¹⁹F in the d5/2–s1/2–d3/2 shell model with a contact force

¹⁹F is modelled as one proton and two neutrons outside an inert ¹⁶O core, in the finite basis of the orbits 0d5/2, 1s1/2 and 0d3/2 at ε = 0, 0.9 and 5.1 MeV. They interact only through the contact force −C b³ δ(r₁ − r₂), for oscillator orbitals of length b, with C = 80 MeV for pairs of isospin 0 and 50 MeV for isospin 1. Bound the ground-state energy E, the lowest of 128 levels.

Bounds are rounded outwards (lower ones down, upper ones up). Gaps come from the printed numbers, and each set of other percentages is rounded to sum to 100%, counting any unlisted rest.

Diagonal elements of the interaction V, in MeV:
d5/2–d5/2, J = 0…5: −2.50, −2.17, −0.57, −1.22, −0.24, −1.90
d5/2–s1/2, J = 2, 3: −0.63, −1.59 (T = 0) and −0.60, 0 (T = 1)
d5/2–d3/2, J = 1…4: −4.80, −1.90, −0.99, −1.90 (T = 0) and 0, −0.29, 0, −0.95 (T = 1)
s1/2–s1/2, J = 0, 1: −2.03, −3.25
s1/2–d3/2, J = 1, 2: −1.59, −0.95 (T = 0) and 0, −0.40 (T = 1)
d3/2–d3/2, J = 0…3: −1.67, −1.60, −0.33, −1.60
Between J = 0 pairs in d5/2, s1/2, d3/2, V ≈ [−2.50, −0.86, −2.04; −0.86, −2.03, −0.70; −2.04, −0.70, −1.67].

Average over all determinants of protons (d5/2)¹, neutrons (d5/2)². Pair counts times means of the unrounded V, isospin 0 then 1, are (7/6)·(−1.714) + (11/6)·(−0.500) for d5/2–d5/2. With Σε = 0, this centroid gives E ≤ −2.91.

H is the sum over 3 pairs of V + (ε₁ + ε₂)/2, whose lowest eigenvalues, with their (J, T), are at least −5.819 (1, 0), −3.573 (0, 1), −2.415 (3, 0) and −1.905 (5, 0). So E ≥ 3·(−5.819) ≥ −17.46.

Minimizing ⟨H⟩ over two-body density matrices that obey necessary conditions gives a lower bound. Coupled to good angular momentum, the matrix has 63 entries, with ⟨T²⟩ ≥ 3/4. D, Q and G require ⟨O†O⟩ ≥ 0 for O = aa, a†a† and a†a, and T1 and T2 require ⟨O†O + OO†⟩ ≥ 0 for a†a†a† and a†a†a, in blocks labelled by the rank and isospin of O. Where a row's optimum clearly violates a block not yet imposed, one is named.
conditions | blocks, largest size | E ≥ | gap | violated eigenvalue | time
D | 10, 5 | −14.09 | 125% | G(1, 0): −0.14 | 30 ms
DQ | 20, 5 | −14.09 | 125% | G(1, 0): −0.14 | 50 ms
DG | 22, 8 | −9.89 | 40% | T2(5/2, 1/2): −0.028 | 70 ms
DQG | 32, 8 | −9.89 | 40% | T2(5/2, 1/2): −0.028 | 80 ms
+T1 | 45, 22 | −9.89 | 40% | T2(5/2, 1/2): −0.028 | 0.1 s
+T2 | 60, 66 | −9.70 | 37% | – | 0.8 s
From above, Hartree–Fock (0.2 s) gives −5.39 and diagonalization (128 states, 10 ms) gives −7.88. So −9.70 ≤ E ≤ −7.88 MeV, with the lower bound from the +T2 row, whose own certificate isn't printed. Gaps to that upper bound are shares of 4.97 MeV, the trial state's gain below the centroid.

In the trial state, the DQG certificate's squares make up its gap of 2.01 MeV (G 64%, D 36%). Of its 12 G blocks, these matter most. Listed, from unrounded values, are the lowest eigenvalue at the DQ optimum, the MeV lost if the block is dropped, its squares' value in the trial state, and the main transitions in its leading square.
block | eigenvalue | loss | value | transitions
(1, 0) | −0.14 | 0.89 | 0.04 | 61% d5/2→d5/2, 36% d3/2→d3/2
(2, 0) | −0.12 | 0.55 | 1.01 | 47% d3/2→s1/2, 28% s1/2→d5/2, 18% d5/2→s1/2
(3, 0) | −0.12 | 0.39 | 0.22 | 54% d3/2→d5/2, 25% d5/2→d5/2, 16% d3/2→d3/2

The orbits' occupations (uncertified), and the number of pairs in the fullest J = 0 isotriplet, with I the total spin:
optimum | d5/2 | s1/2 | d3/2 | pairs | ⟨I²⟩
DQ | 2.00 | 0.53 | 0.47 | 1.50 | −16.6
DQG | 1.82 | 0.70 | 0.48 | 0.29 | 0.3
+T1 | 1.82 | 0.70 | 0.48 | 0.29 | 0.3
+T2 | 1.94 | 0.64 | 0.42 | 0.53 | 0.4
Hartree–Fock | 2.43 | 0.45 | 0.12 | 0.37 | 15.1
diagonalization | 1.06 | 1.75 | 0.19 | 0.81 | 0.8
The +T2 optimum is still no state, as an odd number of nucleons has ⟨I²⟩ ≥ 3/4.

With ⟨H⟩ ≤ −7.88 added, the last rung proves that the lowest state has, on average, 0.41 to 2.93 nucleons in d5/2, 0.00 to 2.42 in s1/2 and 0.00 to 1.11 in d3/2. So d5/2 holds at least 0.07 fewer than the 3 of simple filling.